The dipole polarizability of a Coulomb tail with a modified core, in two dimensions

One particle moves in the 2D continuum with H = −½∇² + V and V = −1/(4r) − (5/4)/(r + 2). The positive function ψ = (1 + r/2) exp(−r) solves Hψ = Eψ with E = −1/2, and so is the ground state. For W = r cos φ, bound α = 2⟨Wψ|(H − E)⁻¹|Wψ⟩/⟨ψ|ψ⟩ from both sides, using only averages in ψ. Bounds are rounded outwards. Widths are taken from the printed bounds; other table entries, intermediate steps and diagnostics use unrounded values.

As an exception, percentages come from the printed numbers.

The density ψ² has ⟨r⟩ = 26/19, ⟨r²⟩ = 51/19, ⟨r³⟩ = 129/19 and ⟨r⁴⟩ = 795/38. With u = rψ′/ψ, ⟨u²⟩ = 30/19, ⟨u²r⟩ = 81/19 and ⟨u²r²⟩ = 525/38, and by parts ⟨2urᵏ⟩ = −(k + 2)⟨rᵏ⟩. The angular factor Y = cos φ has mean square 1/2, and −r²∇²Y = Y.

For a trial response Fψ, the energy above E is ½⟨|∇F|²⟩, so Hylleraas's principle reads α ≥ ⟨4FW − |∇F|²⟩. With F = f(r)Y this is (1/2)⟨4fr − f′² − f²/r²⟩. The best multiple of r gives Kirkwood's α ≥ (1/2)×(102/19)²/2 = 2601/361 ≈ 7.204. Adding r² gives the matrix [2, 78/19; 78/19, 255/19] and source v = (102/19, 258/19), so f = 981r/601 + 308r²/601 and α ≥ (1/2)×(179526/11419) = 89763/11419 ≈ 7.8608.

From above, take any flow J that carries the induced charge, −∇·(ψ²J) = 2ψ²W. Then ⟨4FW − |∇F|²⟩ = ⟨|J|² − |J − ∇F|²⟩, so α ≤ ⟨|J|²⟩ (Thomson's principle), with no need for a gap. For J = aY r̂ + br∇Y, any a(r) fixes b = 2r² + ra′ + (1 + 2u)a, and α ≤ (1/2)⟨a² + b²⟩. A purely angular flow gives α ≤ 2⟨r⁴⟩ = 795/19 ≈ 41.85. For a = c, the bound is (1/2)[1590/19 − 2×(306/19)c + Bc²], with B = 4×(30/19) − 2 = 82/19. At c = 153/41 it is α ≤ 9186/779 ≈ 11.80. Two terms have B = [82/19, 168/19; 168/19, 489/19] and the source 3v, so a = 3267/1979 + 2010r/1979 and α ≤ 295584/37601 ≈ 7.8611.

With n terms on each side (powers 1, 2, 3, 4, … in f, and one lower in a):
n | ms | α ≥ | α ≤ | width/α
1 | 1 | 7.2 | 11.8 | 59%
2 | 2 | 7.86084 | 7.86107 | 0.0029%
3 | 4 | 7.860882 | 7.860925 | 0.00055%
4 | 7 | 7.8608875 | 7.8608971 | 0.00012%
6 | 17 | 7.86088851 | 7.86088920 | 8.8×10⁻⁶%

Before rounding, the width is exactly ⟨|J − ∇F|²⟩. The flow accounts for 86% of it at n = 1 and 79% at n = 2. Kirkwood's value, 2601/361, is 8.3% too low. Read backwards with the last row, Unsöld's α ≤ 2⟨W²⟩/Δ limits the gap Δ from E to this channel's spectrum to at most 0.3415. The continuum is 1/2 above E, so the channel holds a bound state.